Ground state of 19 particles with the logarithmic repulsion −ln r in a 2D harmonic trap

19 identical classical particles move in 2 dimensions, each with the energy U = ρ²/2 at distance ρ from the centre. Each of the 171 pairs adds v = −ln r, with r the straight-line distance. Enclose the lowest energy E₀ over all configurations.

Bounds, including the cost of any other n, are rounded outwards (lower ones down, upper ones up). Gaps come from the printed bounds.

The tangent in r² at r = 4.36 gives v ≥ −0.97248 − 0.026303r² (rounded outwards). As Σ_pairs r² ≤ 19 Σρ², each particle is left with U − 0.499757ρ² ≥ 0, and E₀ ≥ −166.3. A regular 19-gon at ρ = 3 has the distances 0.988, 1.948, 2.856, 3.685, 4.414, 5.023, 5.495, 5.816, 5.98. Unrounded, they give v = 0.012510, −0.66690, −1.0493, −1.3043, −1.4849, −1.6140, −1.7038, −1.7607, −1.7883, with U = 4.5, so E₀ ≤ −130.33.

The best of 600 numerical descents (6 mirror lines), with its particles grouped by ρ, and with distances and energies from the unrounded positions:
particles | ρ | azimuths φ (°) | nearest r | ΣU | Σv within
1 | 0 | – | 1.878 | 0 | 0
6 | 1.878 | 30 90 150 210 270 330 | 1.724 | 10.5753 | −14.8246
12 | 3.47 to 3.6 | 0 30 60 90 120 150 180 210 240 270 300 330 | 1.72 to 1.83 | 74.9247 | −98.2408
Pairs between rows add −3.7797 (1 with 2), −15.1439 (1 with 3), −90.8916 (2 with 3). The total, verified and rounded up, gives E₀ ≤ −137.380.

Let K(x, x′) = Σ_m K_m(ρ, ρ′) cos m(φ − φ′). If each K_m is a positive semidefinite form in a few functions of ρ, then Σ_ij K, with i = j included, is a sum of squares. Subtracting it and sharing the one-body terms among the pairs gives E₀ ≥ 171 min [v − 2K(x, x′) + W(x) + W(x′)] with W = [U − K(x, x)]/18. With functions adapted to the trial configuration above, a semidefinite program picks K at sampled positions, and the minimum is then bounded rigorously on small cells, and far out by the growth of U. Its dual, the relaxed optimum, is a pair distribution that no configuration need have. The table gives its (uncertified) particle count and mean ρ in zones cut midway between the rows above. Gaps are relative to 19a|v′(a)| = 19.0, with a = 1.72 the median nearest distance.
functions for m = 0, 1, … | relaxed optimum | lower bound | gap | seconds
3 2 1 1 | 2.03 at 0.19, 1.25 at 1.43, 15.72 at 3.26 | −143.56 | 33% | 7.5
4 2 2 2 1 1 1 | 1.07 at 0.63, 3.93 at 1.49, 14 at 3.34 | −139.14 | 9.3% | 7.3
5 4 3 3 3 2 2 1 1 1 | 0.6 at 0.67, 6.31 at 1.8, 12.09 at 3.5 | −137.541 | 0.85% | 6.9
7 6 5 5 4 4 3 3 3 2 2 1 1 1 1 | 1 at 0.03, 6.03 at 1.88, 11.97 at 3.53 | −137.397 | 0.089% | 16
10 8 7 7 7 6 6 5 5 4 4 3 3 3 2 2 2 1 1 1 | 1 at ≈0, 6 at 1.88, 12 at 3.53 | −137.393 | 0.068% | 18

A harmonic costs nothing on a thin ring where its own sum vanishes. On the trial's largest row, the unrounded angles give Σ_ij cos m(φ − φ′) = 0, 0, 0, 0, 0, 0, 0, 0, 0, 0, 0, 144, 0, 0 for m = 1 to 14. Most of the best kernel's gap of 0.013 is lost in passing from sampled positions to whole cells.

The number n of particles with ρ < 0.9375 is 1 in the trial and 1 in the best kernel's relaxed optimum. Once n is fixed, pairs with two, one or no particles there can have separate minima. For n = 1 a new kernel gives 18 × (−0.802576) + 153 × (−0.803571) ≥ −137.393. One more kernel is made for n = 0 and one for n = 2 to 19 together (52 s in all), and each n takes the best bound from any kernel, the earlier ones included:
n | E, at least
0 | −137.292
1 | −137.393
2 | −137.287
3 | −137.179
4 to 19 | −137.079
Every ground state thus has n = 1, and any other n costs at least 0.088 more. In all, −137.393 ≤ E₀ ≤ −137.380, a gap of 0.068% against the tangent's 152%.